Cutting a C₂₄H₁₆ hydrocarbon with five hexagons into fragments: lower bounds in the Hubbard model

The molecule is C₂₄H₁₆, with the SMILES c1ccc(-c2cccc3cc4ccc5ccccc5c4cc23)cc1. Its 24 carbons, numbered in that order, have one π orbital each, and the 28 bonds are 1–2–…–22, 23–24, 1–24, 4–23, 5–22, 9–22, 11–20 and 14–19. The Hamiltonian is H = −t Σ hᵢⱼ + U Σ nᵢ↑nᵢ↓, where hᵢⱼ = Σσ (c†ᵢσ cⱼσ + h.c.) hops along a bond. Here t = 1 and U = 3, so energies are in units of t.

We bound E₀, the lowest energy of this finite lattice model with 24 π electrons, using interacting pieces of at most six atoms.

Bounds are rounded outwards (lower ones down, upper ones up), unless marked “about”. Gaps and percentages come from the printed numbers.

From above, the best determinant found, which breaks spin symmetry with |n↑ − n↓| up to 0.62, gives −16.321 and a matrix-product state of bond dimension 300 gives E₀ ≤ −19.012, with a hopping energy of −29.9. For a lower bound, put xᵢ = nᵢ − 1 and qᵢ = xᵢ²/2. Since Σxᵢ = 0, the on-site terms equal 3Σqᵢ. If H is cut into pieces, E₀ is at least the sum of their lowest eigenvalues, each taken over all electron numbers N and spins S (Anderson's bound).

Start with the stars (an atom and its neighbours). Each term is shared equally among those of the 24 pieces that contain it. Like pieces share a row.

piece | how many | N, S | energy ≥
−(1/2)(h₁₂ + h₂₃) + q₁ + q₂ + q₃ | 6 | 3, 1/2 | −0.9101
−(1/2)(h₂₃ + h₃₄) + q₂ + q₃ + (3/4)q₄ | 8 | 3, 1/2 | −0.9389
−(1/2)(h₃₄ + h₄₅ + h₄,₂₃) + q₃ + q₂₃ + (3/4)(q₄ + q₅) | 4 | 4, 1 | −1.2426
−(1/2)(h₄₅ + h₅₆ + h₅,₂₂) + (3/4)(q₄ + q₅ + q₂₂) + q₆ | 4 | 4, 1 | −1.2667
−(1/2)(h₉,₁₀ + h₁₀,₁₁) + (3/4)(q₉ + q₁₁) + q₁₀ | 2 | 3, 1/2 | −0.9672

So E₀ ≥ −6×0.9101 − 8×0.9389 − 4×1.2426 − 4×1.2667 − 2×0.9672 = −24.9434. The pieces' ground states disagree: ⟨h₅₆⟩ is 1.04 in {4, 5, 6, 22} but 1.37 in {5, 6, 7} (the symmetry-averaged trial state has 1.21), and ⟨q₅⟩ is 0.103 in {5, 9, 21, 22} but 0.202 in {4, 5, 6, 22} (the trial state has 0.159). Moving a little of a term to the piece where it contributes the higher energy raises the sum.

The next table tunes the shares, then adds a free-electron piece that spans the whole graph (its minimum is −Σ|one-electron levels|), and then lets overlapping pieces trade terms Sᵢ·Sⱼ, xᵢxⱼ and longer hops that cancel in the sum. A linking piece is a bond that those rings miss, with its neighbours if that makes at most six.

pieces | how many | atoms in each | equal | tuned | free piece | trades | gap/hopping energy | seconds
bonds | 28 | 2 | −40.88 | −40.83 | −29.27 | −29.27 | 34% | 1.3
stars | 24 | 3–4 | −24.95 | −22.42 | −22.42 | −22.30 | 11% | 2.8
connected triples | 40 | 3 | −27.39 | −25.49 | −24.20 | −24.14 | 17% | 8.5
hexagons with linking pieces | 6 | 6 | −22.99 | −22.53 | −21.97 | −21.74 | 9.1% | 12
connected sets of four | 66 | 4 | −27.43 | −21.99 | −21.99 | −21.16 | 7.2% | 63
bonds with all their neighbours | 28 | 4–6 | −24.70 | −21.61 | −21.61 | −20.50 | 5.0% | 52

For the bonds with all their neighbours, the three steps remove 54%, 0% and 20% of the equal shares' gap. The connected sets of four end above the hexagons with linking pieces, although the latter have up to six atoms. Without the free piece, the tuned bonds do worse than simply dropping U, which gives about −33.50.

Here is a whole certificate on the hexagons with linking pieces, with the shares from the column “free piece” rounded. A piece's slack is its mean in the trial state less its bound.

piece | copies | N, S | energy ≥ | slack
−(h₁₂ + h₁,₂₄ + h₂₃ + h₂₃,₂₄) − 0.5(h₃₄ + h₄,₂₃) + 3(q₁ + q₂ + q₂₄) + 2.9(q₃ + q₂₃) + 0.3q₄ | 1 | 6, 0 | −3.714 | 0.105
−0.5(h₃₄ + h₄,₂₃ + h₅₆) − 0.9h₄₅ − 0.7h₅,₂₂ + 0.1(q₃ + q₂₃) + 2.7q₄ + 3.1q₅ + 1.1q₂₂ | 1 | 6, 0 | −2.214 | 0.395
−0.4h₅₆ − (h₆₇ + h₇₈) − 0.7h₈₉ − 0.2h₉,₂₂ − 0.1q₅ + 3(q₆ + q₇ + q₈) + 1.6q₉ + 0.1q₂₂ | 1 | 6, 0 | −2.357 | 0.245
−0.7(h₉,₁₀ + h₂₁,₂₂) − 0.4h₉,₂₂ − 0.6(h₁₀,₁₁ + h₂₀,₂₁) − 0.3h₁₁,₂₀ + 1.4q₉ + 3(q₁₀ + q₂₁) + 1.3q₁₁ + 1.7q₂₀ + 1.8q₂₂ | 1 | 6, 0 | −2.184 | 0.573
−0.7(h₁₁,₁₂ + h₁₃,₁₄) − 0.3(h₁₁,₂₀ + h₁₄,₁₉ + h₁₉,₂₀) − h₁₂,₁₃ + 1.7q₁₁ + 3(q₁₂ + q₁₃) + 1.6q₁₄ + 1.2q₁₉ + 1.3q₂₀ | 1 | 6, 0 | −2.220 | 0.606
−0.7h₁₄,₁₅ − 0.3h₁₄,₁₉ − (h₁₅,₁₆ + h₁₆,₁₇) − 0.9h₁₇,₁₈ − 0.6h₁₈,₁₉ + 1.4q₁₄ + 3(q₁₅ + q₁₆ + q₁₇ + q₁₈) + 1.8q₁₉ | 1 | 6, 0 | −3.119 | 0.270
−0.1(h₄₅ + h₅₆ + h₁₇,₁₈) − 0.3(h₅,₂₂ + h₈₉ + h₉,₁₀ + h₁₁,₁₂ + h₁₃,₁₄ + h₁₄,₁₅ + h₂₁,₂₂) − 0.4(h₉,₂₂ + h₁₀,₁₁ + h₁₁,₂₀ + h₁₄,₁₉ + h₁₈,₁₉ + h₂₀,₂₁) − 0.7h₁₉,₂₀ | 1 | free | −6.222 | 0.823

So E₀ ≥ −3.714 − 2.214 − 2.357 − 2.184 − 2.220 − 3.119 − 6.222 = −22.030. The slacks add up to 3.017, which is this certificate's gap up to rounding, and 27% of that lies in the free piece. The best entry in the table of all the cuts gives −20.50 ≤ E₀ ≤ −19.012.